Finite-size gap criteria for a spin-1 chain with a polarized valence bond

On an infinite chain with the spin-1 states |+⟩, |0⟩, |−⟩, Ω has amplitudes ⋯A(s₁)A(s₂)⋯, where
A(+) = [[0,4], [0,0]]
A(0) = [[1,0], [0,−2]]
A(−) = [[0,0], [−1,0]]
In H = Σhᵢ, each h projects 2 adjacent sites on the kernel of their density matrix in Ω. Bound the bulk gap Δ.

All bounds are rounded outwards (lower ones down, upper ones up). The percentage width comes from the printed bounds, as does the percentage after “at least”, which is rounded down.

The entries of A(s₁)A(s₂) give the 2-site states that occur in Ω:
(1,1): −4|+−⟩ + |00⟩
(1,2): −8|+0⟩ + 4|0+⟩
(2,1): 2|0−⟩ − |−0⟩
(2,2): 4|00⟩ − 4|−+⟩
They span 4 of 9 dimensions. Products of length 2 span all 2×2 matrices and 3 sites have exactly 4 zero-energy states. So on any longer stretch those differ only by their end indices, and Ω is the infinite chain's only one. The range of h is the orthogonal complement, spanned by these orthogonal vectors (squared norms in brackets):
φ₁ = |++⟩ (1)
φ₂ = |−−⟩ (1)
φ₃ = |+0⟩ + 2|0+⟩ (5)
φ₄ = |+−⟩ + 4|00⟩ + 4|−+⟩ (33)
φ₅ = |0−⟩ + 2|−0⟩ (5)

H² is H plus anticommutators, and only those of overlapping terms can be negative. Projectors obey {h₁,h₂} ≥ −c(h₁ + h₂), where c² is the largest eigenvalue x < 1 of h₁h₂. Its distinct blocks with such an x above 0, with the inner products of the unnormalized vectors:
φ₁|0⟩, φ₃|+⟩ against |0⟩φ₁, |+⟩φ₃: [[0,1], [2,2]]; (25x − 4)(x − 1) = 0; x = 4/25
φ₁|−⟩, φ₃|0⟩, φ₄|+⟩ against |−⟩φ₁, |0⟩φ₃, |+⟩φ₄: [[0,0,1], [0,2,4], [4,8,4]]; (1089x − 16)(25x − 4)(x − 1) = 0; x = 4/25
φ₃|−⟩, φ₄|0⟩, φ₅|+⟩ against |−⟩φ₃, |0⟩φ₄, |+⟩φ₅: [[0,2,1], [4,16,2], [4,4,0]]; (x − 1)(680625x² − 107200x + 1024) = 0; x = 0.147
So c ≤ 2/5: H² ≥ (1 − 2c)H gives Δ ≥ 1/5.

Finite-size criteria. Let εₘ be the least nonzero level of m consecutive terms. Here ε₆ ≥ 0.4640, so for weights wⱼ the translates of (Σwⱼhⱼ)² sum to at least ε₆(Σwⱼ)²H/6, by Cauchy–Schwarz. That sum counts the products of terms n apart with weight qₙ = Σwⱼwⱼ₊ₙ. Compared with q₁H², it lacks only products of commuting terms, which are ≥ 0, and h² = h bounds its excess.
Knabe's flat weights: w = (1, 1, 1, 1, 1, 1), q = (6, 5, 4, 3, 2, 1), so 5H² + H ≥ (6²/6)·0.4640H, and Δ ≥ 0.3568.
Gosset and Mozgunov's j(m + 1 − j): w = (3, 5, 6, 6, 5, 3), q = (140, 126, 96, 61, 30, 9), so 126H² + 14H ≥ (28²/6)·0.4640H, and Δ ≥ 0.370.

The transfer map E(X) = ΣA(s)XA(s)ᵀ is [[1,16], [1,4]] on X₁₁,X₂₂ and −2 on X₁₂ (likewise transposed). From (x + 2)²(x² − 5x − 12) = 0 its top eigenvalue is λ = (5 + √73)/2, with left eigenvector L = diag(1, 5.772) and right R = diag(1, 0.3608). The next in modulus is −2, so the correlation length is 0.820.

Upper bound. Superpose, with phases zˣ = e^(ikx), the states in which site x has B in place of A, where B(+) = 0, B(0) = e₁₂, B(−) = −e₂₂ in matrix units eᵢⱼ. A term of H feels only the copies with B under it, and each φ with N ≠ 0 contributes (from unrounded λ, L and R, here and below):
φ | N = ⟨φ|BA + zAB⟩ | tr(N†LNR)/‖φ‖²
φ₂ | e₂₁ | 5.772
φ₄ | −8e₁₂ | 0.6996
φ₅ | −e₁₁ + 4e₂₂ | 6.863
The sum 13.335, over λ²tr(LR) = 141.35, is the energy per site: 0.09434 at k = π. Copies 0,1,2,3 sites apart overlap by 0.117, −0.0346, 0.0102, −0.00301, and the Fourier sum of all overlaps is the squared norm per site, 0.2151. So Δ ≤ 0.439. The single mode Σₓe^(ikx)(Oₓ − ⟨O⟩)Ω with O = Sᶻ and k = π gives 0.489. Optimizing B on 1, 2, 3, 4, 5 sites (8, 24, 72, 216, 648 parameters, 2 s) gives Δ ≤ 0.439, 0.42592, 0.425779, 0.425772, 0.425771 at k = π.

The lower bounds from each length follow. A semidefinite program also finds a γ for which H² − γH splits into positive m-term pieces and positive distant products, so Δ ≥ γ.
m | largest matrix | εₘ ≥ | Knabe | Gosset–Mozgunov | unknowns in the program | γ | seconds
2 | 7 | 3/5 | 1/5 | 1/5 | 5 | 0.205 | 0.02
3 | 19 | 0.5289 | 0.293 | 0.317 | 59 | 0.404 | 0.04
4 | 51 | 0.4946 | 0.326 | 0.350 | 525 | 0.42522 | 0.2
5 | 141 | 0.4761 | 0.345 | 0.364 | 4407 | 0.425679 | 21
6 | 393 | 0.4640 | 0.3568 | 0.370 | – | not run | 0.3

So 0.425679 ≤ Δ ≤ 0.425771, a width of 0.022% of the upper bound. The level ε₆ exceeds Δ by at least 8.9%.

Multiplying A(0) by t and rebuilding h gives these brackets, from γ on 4 terms and B on 4 sites:
t | correlation length | Δ
1/3 | 7.19 | 0.00595 to 0.00668
1/2 | 3.19 | 0.0348 to 0.0367
1 | 0.820 | 0.425 to 0.426
2 | 1.31 | 0.230 to 0.233
3 | 1.41 | 0.206 to 0.208